Anticommutation bounds for Ising bonds with mixed axes on a triply bridged pair of tetrahedra

With Pauli matrices X, Y, Z on 8 sites, H is the sum of
−XᵢXⱼ on i–j = 1–2, 1–3, 1–4, 2–7, 3–6, 4–5, 5–8, 6–8, 7–8
−ZᵢZⱼ on i–j = 2–3, 2–4, 3–4, 5–6, 5–7, 6–7
Bound its lowest eigenvalue E₀.

Bounds, including those on the stars' eigenvalues, are rounded outwards (lower ones down, upper ones up). Percentages come from the printed bounds.

The 15 terms alone give E₀ ≥ −15×1 = −15. If strings P anticommute in pairs, (Σ cP)² = Σ c². Split H into such groups, and add up their minima:
  −X₁X₂ − Z₂Z₃ ≥ −√2
  −X₁X₃ − Z₃Z₄ ≥ −√2
  −X₁X₄ ≥ −1
  −X₂X₇ ≥ −1
  −X₃X₆ − Z₅Z₆ ≥ −√2
  −X₄X₅ − Z₂Z₄ ≥ −√2
  −X₅X₈ − Z₅Z₇ ≥ −√2
  −X₆X₈ ≥ −1
  −X₇X₈ − Z₆Z₇ ≥ −√2
So E₀ ≥ −6×√2 − 3×1 ≥ −11.486.

Halving some terms between two groups does better:
  −X₁X₂ − 0.5Z₂Z₃ ≥ −√1.25
  −X₁X₃ − 0.5Z₂Z₃ ≥ −√1.25
  −X₁X₄ − Z₃Z₄ ≥ −√2
  −X₂X₇ − Z₂Z₄ ≥ −√2
  −X₃X₆ − Z₅Z₆ ≥ −√2
  −X₄X₅ − 0.5Z₅Z₇ ≥ −√1.25
  −X₅X₈ − 0.5Z₅Z₇ ≥ −√1.25
  −X₆X₈ − 0.5Z₆Z₇ ≥ −√1.25
  −X₇X₈ − 0.5Z₆Z₇ ≥ −√1.25
So E₀ ≥ −6×√1.25 − 3×√2 ≥ −10.951.

Or split H into stars, each with half of each of one site's bonds. Their lowest eigenvalues are at least −1.5 for {1,8} and −1.415 for {2…7}, so E₀ ≥ −11.49.

From above, take a stabilizer state with X₁X₂ = X₁X₃ = X₁X₄ = X₂X₇ = X₃X₆ = X₄X₅ = X₅X₈ = +1. Then X₆X₈ = X₁X₃·X₁X₄·X₃X₆·X₄X₅·X₅X₈ = +1 and X₇X₈ = X₁X₂·X₁X₄·X₂X₇·X₄X₅·X₅X₈ = +1. The other 6 terms average 0, as each anticommutes with one of these (Z₂Z₃ with X₁X₂, Z₂Z₄ with X₁X₂, Z₃Z₄ with X₁X₃, Z₅Z₆ with X₃X₆, Z₅Z₇ with X₂X₇, Z₆Z₇ with X₂X₇). So E₀ ≤ −9×1 = −9.

Diagonalization certifies −9.97431 ≤ E₀ ≤ −9.97430. Relative to that upper bound, the groups are 9.8% off, the stars 15% and the stabilizer state 9.8%. A moment bound minimizes ⟨H⟩ requiring only ⟨O†O⟩ ≥ 0, for O in the span of 1 and:
  the 24 single Paulis (8 moments after symmetry): no gain over −15
  the 15 terms, knowing only which anticommute (Lovász): E₀ ≥ −10.817, 8.4% off
  the terms, with their true products (15 moments): E₀ ≥ −10.350, 3.8% off
  + all strings on a site or bond (44 moments): E₀ ≥ −10.032, 0.58% off
  + products of touching terms (61 moments, 0.2 s): E₀ ≥ −9.97431, <0.001% off
  + products of any two terms (102 moments, 0.5 s): E₀ ≥ −9.97431, <0.001% off

Uncertified means of each type of term:
term | Lovász | last relaxation | a ground state
XX | 0.832 | 0.863 | 0.863
ZZ | 0.555 | 0.367 | 0.367